Quantum Max Cut on a graph with 7 vertices and 13 edges

On 7 qubits, hᵢⱼ = (1 − SWAPᵢⱼ)/2 projects on a singlet. Bound the top eigenvalue λ of Σ hᵢⱼ over the 13 edges 1–2, 1–5, 2–3, 2–5, 2–6, 3–4, 3–6, 3–7, 4–5, 4–6, 5–6, 5–7, 6–7.

Bounds are rounded outwards (lower ones down, upper ones up). Percentages come from the printed bounds, and the share of λ that the matching achieves is rounded down.

Any state's score bounds λ from below. A maximum cut, {1,2,4,7} | {3,5,6}, misses 1–2, 3–6, 5–6, and scores 10/2 as a product state. Singlets on the matching 2–6, 3–7, 4–5 leave 1/4 on the other edges, and score 3 + 10/4 = 5.5.

From above, a star of d edges has Σh ≤ (d+1)/2, so the positive parts of 2⟨h⟩ − 1 form a fractional matching. Its dual, yᵢ + yⱼ ≥ 1 with y = 1/2 on every vertex, gives λ ≤ (13 + 3.5)/2 = 8.25.

Squares of Hermitian operators are nonnegative, and expand by h² = h and {hᵢⱼ, hᵢₖ} = (hᵢⱼ + hᵢₖ − hⱼₖ)/2. Images are under (4 7).
  (9 − 4(h₁₂ + h₂₃) − h₂₅ − 5h₂₆)² = 81 − 36(h₁₂ + h₂₃) − 10.5h₂₅ − 42.5h₂₆ − 8h₁₃ − 2(h₁₅ + h₃₅) − 10(h₁₆ + h₃₆) − 2.5h₅₆, weight 3
  (6 − 3(h₂₃ + h₃₄ + h₃₇) − 2h₃₆)² = 36 − 15(h₂₃ + h₃₄ + h₃₇) − 11h₃₆ − 4.5(h₂₄ + h₂₇ + h₄₇) − 3(h₂₆ + h₄₆ + h₆₇), weight 11
  (2 − (h₃₄ + h₄₅ + h₄₆))² = 4 − 2(h₃₄ + h₄₅ + h₄₆) − 0.5(h₃₅ + h₃₆ + h₅₆), weight 55, 2 images
  (6 − 2(h₁₅ + h₅₆) − h₂₅ − 3(h₄₅ + h₅₇))² = 36 − 11(h₁₅ + h₅₆) − 6h₂₅ − 15(h₄₅ + h₅₇) − (h₁₂ + h₂₆) − 3(h₁₄ + h₁₇ + h₄₆ + h₆₇) − 2h₁₆ − 1.5(h₂₄ + h₂₇) − 4.5h₄₇, weight 10
  (9 − 4(h₂₆ + h₄₆ + h₅₆ + h₆₇) − 3h₃₆)² = 81 − 26(h₂₆ + h₄₆ + h₅₆ + h₆₇) − 21h₃₆ − 6(h₂₃ + h₃₄ + h₃₅ + h₃₇) − 8(h₂₄ + h₂₅ + h₂₇ + h₄₅ + h₄₇ + h₅₇), weight 5
  (3 − 2(h₁₂ + h₁₅ + h₂₅))² = 9 − 6(h₁₂ + h₁₅ + h₂₅), weight 31
The weighted sum is ≥ 0, with constant 3×81 + 11×36 + 2×55×4 + 10×36 + 5×81 + 31×9 = 2123. Dropping non-edges, each coefficient of −h should reach 303:
  1–2: 3×36 + 10×1 + 31×6 = 304
  1–5: 3×2 + 10×11 + 31×6 = 302, short by 1
  2–3: 3×36 + 11×15 + 5×6 = 303
  2–5: 3×10.5 + 10×6 + 5×8 + 31×6 = 317.5
  2–6: 3×42.5 + 11×3 + 10×1 + 5×26 = 300.5, short by 2.5
  3–4, 3–7: 11×15 + 55×2 + 5×6 = 305
  3–6: 3×10 + 11×11 + 2×55×0.5 + 5×21 = 311
  4–5, 5–7: 55×2 + 10×15 + 5×8 = 300, short by 3 each
  4–6, 6–7: 11×3 + 55×2 + 10×3 + 5×26 = 303
  5–6: 3×2.5 + 2×55×0.5 + 10×11 + 5×26 = 302.5, short by 0.5
Since h ≤ 1, λ ≤ (2123 + 10)/303 < 7.0397.

Diagonalization certifies 6.62611 ≤ λ ≤ 6.62612. Measured from the lower end, the stars are 25% off and these squares 6.2%. At level k of a hierarchy, a semidefinite program finds the best sum of squares of degree-k polynomials in Paulis or swaps:
  Pauli level 1 (16 moments): λ ≤ 8.9106, 34% off
  swap level 1 (81 moments): λ ≤ 6.6953, 1.0% off
  Pauli level 2 (81 moments): λ ≤ 6.6430, 0.25% off
  swap level 2 (141 moments, 0.6 s): λ ≤ 6.62612, <0.001% off

Uncertified ⟨h⟩ at swap level 1 (in brackets, the top eigenstate), for one edge of each symmetry class: 0.49 (0.34) on 1–2, 0.49 (0.48) on 1–5, 0.58 (0.64) on 2–3, 0.42 (0.52) on 2–5, 0.72 (0.72) on 2–6, 0.68 (0.67) on 3–4, 0.05 (0.02) on 3–6, 0.64 (0.65) on 4–5, 0.57 (0.59) on 4–6, 0.16 (0.10) on 5–6. The relaxation puts 7.657 on the 21 pairs within {1…7}, where a total spin ≥ 1/2 allows (7 − 1)(7 + 3)/8 = 7.5. That constraint alone gives 6.6380, closing 83% of the gap.

Total spin 7/2 scores 0. For each lower total spin S, the top eigenvalue, and its bound from swap level 1 with ⟨hS²⟩ = S(S+1)⟨h⟩ imposed:
  S = 5/2, irrep [6,1], dimension 7 − 1 = 6: 3.283; bound 3.284
  S = 3/2, irrep [5,2], dimension 21 − 7 = 14: 5.523; bound 5.525
  S = 1/2, irrep [4,3], dimension 35 − 21 = 14: 6.626; bound 6.635
Only S = 1/2 has a bound reaching λ.

By the printed squares alone, the matching achieves 5.5/7.0397 ≥ 78.1% of λ.